Two-photon Rabi model with a Kerr term: can a converged truncation be trusted?

A doublet (σz = ±1, σ₊ = σ₋† = |↑⟩⟨↓|) couples to an untruncated oscillator a. In units of a's quantum,
H = a†a + 4σz + 0.001a†²a² + 0.45(a² + a†²)(σ₊ + σ₋).
Among the states that H connects to |1,↓⟩ (one quantum), the lowest level seems to settle when a few are kept. Is that plateau the sector's ground energy?

Bounds are rounded outwards (lower ones down, upper ones up). Gaps and percentages come from the printed numbers, and the percentage for the plateau is rounded up.

a²σ₊ annihilates |1,↓⟩, and a†²σ₊ and a†²σ₋ alternately generate |1,↓⟩, |3,↑⟩, |5,↓⟩, |7,↑⟩, |9,↓⟩, …. In this chain d(n) = ⟨n|H|n⟩ and β(n) = ⟨n−1|H|n⟩², counting sites from 0.
|4j+1,↓⟩: d(2j) = (4j+1) − 4 + 0.001(4j+1)(4j) = 0.016j² + 4.004j − 3, β(2j) = 0.2025(4j+1)(4j).
|4j+3,↑⟩: d(2j+1) = (4j+3) + 4 + 0.001(4j+3)(4j+2) = 0.016j² + 4.02j + 7.006, β(2j+1) = 0.2025(4j+3)(4j+2).
Thus d = −3, 7.006, 1.02, 11.042, 5.072, 15.11, 9.156, 19.21, … and β = 0, 1.215, 4.05, 8.505, 14.58, 22.275, 31.59, 42.525, ….

Cut after sites 1, 2, 3, 4, 6 and 8, the chain gives the upper bounds −3.1199882, −3.1325941, −3.1349737, −3.1353897, −3.1354959 and −3.1355010.

Further along, a flat wave of alternating sign has about this energy:
n | (d(n) + d(n+1))/2 | β(n+1) | β(n+2) | mean d minus both √β
2 | 6.031 | 8.505 | 14.58 | −0.704
4 | 10.091 | 22.275 | 31.59 | −0.249
10 | 22.463 | 102.465 | 121.5 | 1.32
20 | 43.723 | 365.715 | 400.95 | 4.58
40 | 88.643 | 1378.215 | 1445.85 | 13.5
100 | 242.603 | 8303.715 | 8468.55 | 59.5
200 | 563.203 | 32806.215 | 33133.05 | 200
400 | 1444.403 | 130411.215 | 131062.05 | 721

For any weight q > 0, a link can lower the energy by at most qψ(n)² + (β/q)ψ(n−1)², by a completed square. So H ≥ diag R, with R(n) = d(n) − q(n) − β(n+1)/q(n+1) and q(0) = 0. The weights q(2j) = 0.5(4j+1) and q(2j+1) = 0.75(4j+3) give, for n ≥ 1,
R(2j) = 0.016j² + 4.004j − 3 − 0.5(4j+1) − 0.27(4j+2) = 0.016j² + 0.924j − 4.04,
R(2j+1) = 0.016j² + 4.02j + 7.006 − 0.75(4j+3) − 0.405(4j+4) = 0.016j² − 0.6j + 3.136.
So the lowest energy is E ≥ R(0) = −3.54.

Now keep up to 9 sites exact. For the tail, q(2j) = 0.6(4j+1) and q(2j+1) = 0.75(4j+3) give, for n ≥ 1,
R(2j) = 0.016j² + 4.004j − 3 − 0.6(4j+1) − 0.27(4j+2) = 0.016j² + 0.524j − 4.14,
R(2j+1) = 0.016j² + 4.02j + 7.006 − 0.75(4j+3) − 0.3375(4j+4) = 0.016j² − 0.33j + 3.406.
Beyond site 8, R(n) ≥ R(10) = −1.12 ≥ x = −3.13552, so there the pivots of H − x, eliminated inwards by p(n) = d(n) − x − β(n+1)/p(n+1), are at least q(n). From q(9) = 14.25, rounding down:
p(8): 16.40752 − 69.255/14.25 → 11.54752
p(7): 22.34552 − 55.08/11.54752 → 17.57566
p(6): 12.29152 − 42.525/17.57566 → 9.87198
p(5): 18.24552 − 31.59/9.87198 → 15.04555
p(4): 8.20752 − 22.275/15.04555 → 6.72701
p(3): 14.17752 − 14.58/6.72701 → 12.01013
p(2): 4.15552 − 8.505/12.01013 → 3.44736
p(1): 10.14152 − 4.05/3.44736 → 8.9667
p(0): 0.13552 − 1.215/8.9667 → 0.00001
All are positive, so E ≥ −3.13552. Each row below is a separate certificate, whose pivots keep more digits than the worked ones. With S = d(0) − E ≈ 0.136:
last site kept | lower (pivots) | upper (chain cut there) | gap/S | time
1 | −3.60 (tail) | −3.11 | 3.6 | 4 ms
2 | −3.1421 | −3.1325 | 0.071 | 5 ms
3 | −3.13567 | −3.13497 | 0.0051 | 4 ms
5 | −3.135511 | −3.135477 | 2.5e-4 | 4 ms
6 | −3.135507 | −3.135495 | 8.8e-5 | 3 ms
8 | −3.13550158 | −3.13550103 | 4.0e-6 | 5 ms
(tail): set by the least R further out.

So the plateau is the lowest level, to within 0.0005% of S. The last trial state peaks on site 0, |1,↓⟩, with ⟨a†a⟩ ≈ 1.05 and ⟨σz⟩ ≈ −0.970 (uncertified). The first bound is short by 297% of S.